Temple's bound for H₁₂¹¹⁺ as a hexagonal antiprism

Nuclei 1–6 (charge 1) are at height z = 0.8, 2 from the z axis, at azimuths 0°, 60°, …, 300°; nuclei 7–12 (charge 1) are at height z = −0.8, 2 from the z axis, at azimuths 30°, 90°, …, 330°. They are held fixed. An electron in ℝ³, at distances r₁, …, r₁₂ from them, has H = −½Δ − 1/r₁ − … − 1/r₁₂ in atomic units. We enclose its ground energy E from a trial function's mean ⟨H⟩ and variance σ².

Bounds are rounded outwards (lower ones down, upper ones up), and gaps come from the printed numbers. Each basis's ⟨H⟩ and Eckart's numerator are rounded up, and ρ and Eckart's denominator down.

The point group D₆d makes all 12 sites equivalent. The distances, which the sums use unrounded, are
site | to 1–12 | others' charge/distance, summed | ⟨H⟩ in its 1s orbital
1 | 1.91 (×2), 2 (×2), 3.25 (×2), 3.46 (×2), 4, 4.18 (×2) | 3.97 | −4.34

The ground state has no node, so the group leaves it unchanged, and all trial functions below are invariant too. If ρ is at most the next level of that symmetry, then ⟨(H−E)(H−ρ)⟩ ≥ 0, so E ≥ ⟨H⟩ − σ²/(ρ − ⟨H⟩) once ⟨H⟩ < ρ. Birman–Schwinger with N Sturmian shells on each of the 12 sites and a bounded tail certifies these floors under the first three such levels:
N | lowest | second | third | time
2 | −11.0 | −8.85 | −8.72 | 30 ms
4 | −5.80 | −4.65 | −4.22 | 20 ms
6 | −5.23 | −4.04 | −3.44 | 40 ms
8 | −5.19 | −3.95 | −3.39 | 70 ms
12 | −5.18 | −3.94 | −3.39 | 0.3 s
19 | −5.172 | −3.930 | −3.384 | 4.1 s
So take ρ = −3.93.

As a first trial function u, add up
10e^(−0.5rᵢ²) + 7e^(−3rᵢ²) for i = 1–12.
With T = −½Δ and V = T − H, normalized u has ⟨T⟩ = 0.41, ⟨V⟩ = 5.35, ‖Tu‖² = 0.711, 2⟨Tu,Vu⟩ = 5.644 and ⟨V²⟩ = 29.929. So ⟨H⟩ is in [−4.94, −4.93] and σ² = ‖Hu‖² − ⟨H⟩² ≈ 0.711 − 5.644 + 29.929 − 24.352, from unrounded integrals, is at most 0.644, which gives E ≥ −4.94 − 0.644/1 ≥ −5.59.

Now give each site Gaussians with exponents 0.025×2.5ʲ, j = 0–31 for s, 1–10 for p, 1–6 for d and 2–4 for f, and keep their combinations of that symmetry; the interval integrals take 21 s. Temple uses the Ritz vector, and Lehmann's bound is Temple's maximized over the basis, which grows in j or in angular momentum, whichever gives the smaller σ². The split is the percentage of σ² within 0.12 of a site, from 0.12 to 1.2, and beyond 1.2 (uncertified).
basis | size | ⟨H⟩ | σ² ≤ | split | Temple | Lehmann | its gap/(−E)
s, j≤3 | 4 | −4.896 | 0.852 | 23/48/29 | −5.78 | −5.75 | 17%
sp, j≤3 | 10 | −5.122 | 0.407 | 37/51/12 | −5.47 | −5.39 | 5.2%
sp, j≤6 | 19 | −5.155 | 0.254 | 71/16/13 | −5.37 | −5.32 | 3.2%
sp, j≤10 | 31 | −5.1572 | 0.0937 | 45/20/35 | −5.234 | −5.220 | 1.2%
spd, j≤10 | 49 | −5.1709 | 0.0398 | 96/2/2 | −5.203 | −5.182 | 0.21%
spd, j≤15 | 54 | −5.17100 | 0.00533 | 75/9/16 | −5.1753 | −5.1748 | 0.073%
spd, j≤20 | 59 | −5.171000 | 0.00189 | 28/26/46 | −5.17253 | −5.17199 | 0.019%
spdf, j≤20 | 71 | −5.171176 | 0.000486 | 85/7/8 | −5.17157 | −5.17154 | 0.0070%
spdf, j≤25 | 76 | −5.1711763 | 0.000120 | 39/29/32 | −5.171273 | −5.171259 | 0.0016%
spdf, j≤31 | 82 | −5.1711763 | 8.24×10⁻⁵ | 11/42/47 | −5.171243 | −5.171227 | 0.00098%
In the last row Temple's bound is 8.24×10⁻⁵/1.24 ≈ 6.6×10⁻⁵ under ⟨H⟩, and beats the Sturmian floor −5.172.

Raising the top exponent from 238 to 23283 divides σ² by 7.5 and lifts Temple's bound by 0.028, while the unrounded ⟨H⟩ moves by 6×10⁻⁶. In the row spd, j≤10, Lehmann's vector cuts Temple's error, measured from −5.1711763, 2.9-fold although only 60% of it is the wanted state; 40% is the last row's second Ritz state, at −3.93.

Leaving out some of the 82 functions moves the two unrounded bounds as follows:
left out | ⟨H⟩ rises by | Lehmann falls by
j>10 | 6.1×10⁻⁶ | 0.0026
exponents up to 0.0625 | 2.7×10⁻⁶ | 5.0×10⁻⁶
p | 0.0035 | 0.014
d | 0.0024 | 0.0037
f | 0.00018 | 0.00034

The second level's floor from N = 2, −8.85, is under E itself and can't serve as ρ. With ρ = −4.65 from N = 4, Temple's last gap would be 0.00016 in place of 6.6×10⁻⁵. Ignoring symmetry, ρ couldn't exceed the first excited level, about −4.811 (uncertified), which would widen the gap at least 3.4-fold. Lehmann's method with two levels under ρ = −3.39 gives E ≥ −5.171210. Its floor for the second level of this symmetry, with the second Ritz value, puts that level in [−3.9299, −3.9286], which is [1.2412, 1.2427] above E. By Eckart's inequality, at most (⟨H⟩ − E)/(ρ − E) ≤ 3.4×10⁻⁵/1.24 ≤ 2.8×10⁻⁵ of the last Ritz vector's squared norm lies outside the true state. Altogether −5.17121 ≤ E ≤ −5.1711763.